The order of the low levels of He₂H₂⁴⁺ (75° rhombus, R = 1.5 bohr)

Two electrons move in the continuum around fixed nuclei: H(1), He(1), H(2) and He(2) go round a rhombus of side R, whose angle at H(1) is 75°, where R = 1.5. In atomic units Ĥ = h₁ + h₂ + 1/r₁₂, with h = −∇²/2 − 1/r_H(1) − 2/r_He(1) − 1/r_H(2) − 2/r_He(2). Energies omit the nuclear repulsion, 4·2/1.5 + 4/1.826 + 1/2.38 ≈ 7.944. The point group is D2h, with H(1) at (1.19, 0, 0), He(1) at (0, 0.91, 0), H(2) at (−1.19, 0, 0) and He(2) at (0, −0.91, 0). Levels are numbered 1¹Ag, 2¹Ag, … in each sector. How much of their order can be proved?

Bounds are rounded outwards (lower ones down, upper ones up). Gaps come from the printed numbers.

The states of h below −0.83 are counted by the eigenvalues above 1 of its Birman–Schwinger kernel. Expanding that in 2024 Sturmians, with a bound on the rest, shows that eigenvalue number 30 is at most 0.973, so there are only 29: 7×ag + 5×b₂u + 5×b₃u + 5×b₁u + 2×b₁g + 2×b₃g + 2×b₂g + au. Gaussian orbitals |i⟩ approximate those, and 3×ag + b₃u + 2×b₂u + b₁g + b₃g + b₂g more allow for correlation. Bounds on their residuals prove h ≥ Σ eᵢ|i⟩⟨i| − 0.83(1 − P), where P projects on all 38. These are the main ones used below, with their radius about the centre of charge, their mean inverse distance from each kind of centre (which shows where they sit) and their e:

orbital | √⟨r²⟩ | ⟨1/r_H(1)⟩ | ⟨1/r_He(1)⟩ | e
1ag | 1.05 | 0.76 | 1.24 | −4.791
1b₂u | 1.21 | 0.65 | 1.41 | −4.089
1b₃u | 1.46 | 0.99 | 0.69 | −3.143
1b₁u | 1.60 | 0.60 | 0.67 | −2.587
2ag | 1.6 | 0.87 | 0.84 | −2.528
3ag | 2.2 | 0.52 | 0.61 | −2.135
1b₁g | 2.0 | 0.57 | 0.60 | −1.946
1b₃g | 2.1 | 0.47 | 0.58 | −1.800
2b₂u | 2.6 | 0.41 | 0.56 | −1.763

Without repulsion a configuration has its bare energy, the sum of its e. A state with an electron outside P is only known to lie above −4.791 − 0.83 = −5.621, a ceiling on every bound from these orbitals. Bazley's projection restores part of the repulsion: by Cauchy–Schwarz, 1/r₁₂ is at least the operator that is (Q r₁₂ Q)⁻¹ on a set Q of configurations and 0 elsewhere, so that replacement lowers every level. Here Q holds all 1444 products, and the true Ĥ in the same space gives upper bounds (24 s). Each gap is relative to the level's distance below the one-electron ion at −4.790.

level | leading configuration (uncertified) | its bare energy | lower | upper | gap
1¹Ag | (1ag)² 94% | −4.791 − 4.791 = −9.582 | −8.748 | −8.713 | 0.89%
1³B₂u | 1ag 1b₂u over 99% | −4.791 − 4.089 = −8.880 | −8.297 | −8.289 | 0.23%
1¹B₂u | 1ag 1b₂u 95% | −4.791 − 4.089 = −8.880 | −7.794 | −7.709 | 2.9%
1³B₃u | 1ag 1b₃u 99% | −4.791 − 3.143 = −7.934 | −7.347 | −7.329 | 0.71%
2¹Ag | (1b₂u)² 84% | −4.089 − 4.089 = −8.178 | −7.332 | −7.277 | 2.2%
1¹B₃u | 1ag 1b₃u 97% | −4.791 − 3.143 = −7.934 | −7.209 | −7.159 | 2.1%
1³B₁u | 1ag 1b₁u 98% | −4.791 − 2.587 = −7.378 | −6.810 | −6.791 | 0.95%
1³Ag | 1ag 2ag 97% | −4.791 − 2.528 = −7.319 | −6.729 | −6.712 | 0.88%
1¹B₁u | 1ag 1b₁u 95% | −4.791 − 2.587 = −7.378 | −6.724 | −6.679 | 2.4%
1¹B₁g | 1b₂u 1b₃u 90% | −4.089 − 3.143 = −7.232 | −6.636 | −6.616 | 1.1%
1³B₁g | 1b₂u 1b₃u 98% | −4.089 − 3.143 = −7.232 | −6.635 | −6.616 | 1.0%
3¹Ag | 1ag 2ag 77% | −4.791 − 2.528 = −7.319 | −6.614 | −6.555 | 3.3%
2³Ag | 1ag 3ag 94% | −4.791 − 2.135 = −6.926 | −6.435 | −6.424 | 0.67%
4¹Ag | 1ag 3ag 83% | −4.791 − 2.135 = −6.926 | −6.359 | −6.324 | 2.3%
2³B₁g | 1ag 1b₁g 95% | −4.791 − 1.946 = −6.737 | −6.226 | −6.210 | 1.1%
1¹B₃g | 1ag 1b₃g 52% | −4.791 − 1.800 = −6.591 | −6.194 | −6.183 | 0.79%
2¹B₁g | 1ag 1b₁g 85% | −4.791 − 1.946 = −6.737 | −6.170 | −6.135 | 2.6%
1³B₃g | 1ag 1b₃g 51% | −4.791 − 1.800 = −6.591 | −6.163 | −6.147 | 1.2%
2³B₂u | 1ag 2b₂u 93% | −4.791 − 1.763 = −6.554 | −6.146 | −6.137 | 0.67%
2¹B₂u | 1ag 2b₂u 82% | −4.791 − 1.763 = −6.554 | −6.139 | −6.128 | 0.82%

The same calculation puts every other level at −6.078 or above, so exactly 11·1 + 9·3 = 38 states lie lower, counting each level's spin and spatial degeneracy. The proved order is 1¹Ag < 1³B₂u < 1¹B₂u < {1³B₃u, 2¹Ag} < 1¹B₃u < 1³B₁u < {1³Ag, 1¹B₁u} < {1¹B₁g, 1³B₁g} < 3¹Ag < 2³Ag < 4¹Ag < 2³B₁g < 1¹B₃g < {2¹B₁g, 1³B₃g, 2³B₂u, 2¹B₂u}, with chains of overlapping enclosures in braces. Within braces, 1³B₃g lies below 2³B₂u and 2¹B₂u. Repulsion puts 1¹B₃g below 2¹B₁g, although 1ag 1b₃g starts 0.146 above 1ag 1b₁g.

Separate Temple–Lehmann bounds with correlated Gaussians narrow 1¹Ag to [−8.71708245, −8.71707313], 1³B₂u to [−8.28975816, −8.28975431] and 1¹B₂u to [−7.7187267, −7.7187164].

Where one configuration makes up at least half of both a triplet and a singlet of the same symmetry, the best of these enclosures test Hund's rule. The means are those of the pure configuration in each spin:

configuration | levels | ⟨r₁₂⟩ | ⟨1/r₁₂⟩ | singlet − triplet | lower level
1ag 1b₂u | 1³B₂u, 1¹B₂u | 1.85, 1.05 | 0.602, 1.29 | [0.57102761, 0.57104176] | triplet
1ag 1b₃u | 1³B₃u, 1¹B₃u | 1.84, 1.52 | 0.621, 0.834 | [0.120, 0.188] | triplet
1ag 1b₁u | 1³B₁u, 1¹B₁u | 1.89, 1.67 | 0.610, 0.762 | [0.067, 0.131] | triplet
1ag 2ag | 1³Ag, 3¹Ag | 1.82, 1.76 | 0.630, 0.786 | [0.098, 0.174] | triplet
1b₂u 1b₃u | 1³B₁g, 1¹B₁g | 1.79, 1.77 | 0.635, 0.691 | [−0.020, 0.019] | undecided
1ag 3ag | 2³Ag, 4¹Ag | 2.24, 2.16 | 0.531, 0.665 | [0.065, 0.111] | triplet
1ag 1b₁g | 2³B₁g, 2¹B₁g | 2.14, 2.11 | 0.549, 0.615 | [0.040, 0.091] | triplet
1ag 1b₃g | 1³B₃g, 1¹B₃g | 2.23, 2.21 | 0.529, 0.580 | [−0.047, −0.020] | singlet
1ag 2b₂u | 2³B₂u, 2¹B₂u | 2.66, 2.64 | 0.447, 0.506 | [−0.002, 0.018] | undecided